Freezing one spin at a time: a lower bound for an acyclic C₁₄H₁₆ dication in the Hubbard model

The neutral parent is C₁₄H₁₆, with the SMILES [CH2]C=C(C=C)C(=C)C(=C)C=CC([CH2])=C. Its 14 carbons, numbered in that order, have one π orbital each, and the 13 bonds are 1–2–3–4–5, 6–7, 8–9, 10–11–12–13, 3–6, 6–8, 8–10 and 12–14. The Hamiltonian is H = −t Σ hᵢⱼ + U Σ nᵢ↑nᵢ↓, where hᵢⱼ = Σσ (c†ᵢσ cⱼσ + h.c.) hops along a bond. Here t = 1 and U = 4, so energies are in units of t.

We bound E₀, the lowest energy of this finite lattice model with 12 π electrons, from below using only 14×14 matrices.

Bounds are rounded outwards (lower ones down, upper ones up), unless marked “about”. Gaps and percentages come from the printed numbers.

The Hückel levels are ±2.230, ±1.889, ±1.552, ±1, ±0.906, ±0.478 and 0 (twice), so 12 free electrons close a shell below a gap of 0.478. Minimizing the one-body part and the interaction separately gives about −16.11. From above, the best determinant found, with Sᶻ = 1, gives −7.659 and a matrix-product state of bond dimension 200 gives E₀ ≤ −9.448, a correlation energy of 1.789.

Every multiplet has a state with six electrons of each spin. Write H = H↑ + H↓, where H↑ has the up spins' one-body terms and half of the interaction. The down electrons don't move in H↑ (a Falicov–Kimball model), so its minimum is found by freezing them on six atoms, raising those by 2, and filling the lowest six levels. H↓ has the same minimum. There are 3,003 patterns, in 1,355 symmetry classes, and all were bounded in interval arithmetic in 0.1 s. These are the lowest eight and the highest two. A bond is cut if just one of its ends holds a frozen electron.

frozen on | equivalent patterns | bonds cut | moving electrons there | energy ≥
{1, 5, 7, 11, 13, 14} | 1 | 7 | 0.65 | −5.5982
{1, 3, 5, 7, 13, 14} | 1 | 8 | 0.71 | −5.5464
{1, 5, 7, 8, 13, 14} | 1 | 8 | 0.70 | −5.4917
{1, 3, 7, 11, 13, 14} | 2 | 9 | 0.74 | −5.4785
{1, 3, 5, 9, 13, 14} | 1 | 8 | 0.72 | −5.4694
{1, 5, 7, 9, 13, 14} | 1 | 6 | 0.67 | −5.4668
{1, 3, 5, 11, 13, 14} | 1 | 9 | 0.76 | −5.4450
{1, 4, 7, 11, 13, 14} | 2 | 8 | 0.70 | −5.4351
{2, 4, 6, 8, 11, 12} | 1 | 11 | 1.20 | −4.0592
{2, 4, 6, 8, 10, 12} | 1 | 11 | 1.21 | −4.0265

With {1, 5, 7, 11, 13, 14} frozen, the filled levels are −2.114, −1.547, −1.039, −0.414, −0.358 and −0.126, and the next is 1.098. Before rounding, the filled levels add up to the table's first energy, so E₀ ≥ 2×(−5.5982) = −11.1964. That closes 74% of the distance from −16.11 to the upper bound and leaves 98% of the correlation energy.

Nothing yet makes the frozen and the moving electrons share one density, as the two spins do at Sᶻ = 0 in any multiplet. Adding Σ wᵢ(nᵢ↑ − nᵢ↓) to H↑ and subtracting it from H↓ leaves H unchanged, and keeps the halves mirror images. A moving electron now pays wᵢ and a frozen one −wᵢ. The table gives mean densities per spin and atom for the pattern above, each rounded on its own, and tuned values of w, with w₁ = 0.

equivalent atoms | frozen | moving | trial state | w
1, 5 | 1 | 0.11 | 0.44 | 0
2, 4 | 0 | 0.73 | 0.44 | 0.11
3 | 0 | 0.45 | 0.37 | 0.1
6 | 0 | 0.70 | 0.43 | 0.13
7 | 1 | 0.09 | 0.43 | −0.02
8 | 0 | 0.48 | 0.42 | 0.14
9 | 0 | 0.75 | 0.43 | −0.02
10 | 0 | 0.76 | 0.40 | 0.07
11 | 1 | 0.16 | 0.40 | 0.05
12 | 0 | 0.76 | 0.44 | 0.16
13, 14 | 1 | 0.09 | 0.47 | −0.05

lowest patterns now | bonds cut | filled levels' sum ≥ | Σw over the pattern | energy ≥
{1, 2, 4, 6, 13, 14} | 8 | −4.8106 | 0.25 | −5.0606
{1, 2, 4, 6, 7, 9} | 6 | −4.7499 | 0.31 | −5.0599
{2, 9, 10, 11, 13, 14} | 7 | −4.9494 | 0.11 | −5.0594
{1, 2, 4, 5, 6, 12} | 8 | −4.5491 | 0.51 | −5.0591
{6, 9, 10, 11, 13, 14} | 8 | −4.9290 | 0.13 | −5.0590
{1, 3, 7, 8, 9, 11} | 9 | −4.8078 | 0.25 | −5.0578

So E₀ ≥ 2×(−5.0606) = −10.1212, and the gap shrinks by 61%, to 38% of the correlation energy. For other U and electron numbers N the same steps give:

U | N | a lowest pattern at w = 0 | bonds cut | E₀ ≥ | with tuned w | E₀ ≤ (determinant)
−4 | 12 | {2, 4, 6, 9, 10, 12} | 13 | −32.600 | −32.118 | −30.012
0.5 | 12 | {1, 3, 5, 7, 13, 14} | 8 | −15.165 | −14.874 | −14.771
2 | 12 | {1, 3, 5, 7, 13, 14} | 8 | −12.953 | −12.152 | −10.959
8 | 12 | {1, 5, 7, 11, 13, 14} | 7 | −9.517 | −8.315 | −5.255
16 | 12 | {1, 5, 7, 11, 13, 14} | 7 | −8.300 | −7.327 | −4.378
4 | 10 | {1, 7, 9, 13, 14} | 5 | −12.557 | −11.222 | −8.776
4 | 14 | {1, 3, 5, 7, 9, 10, 12} | 12 | −8.382 | −8.382 | −6.012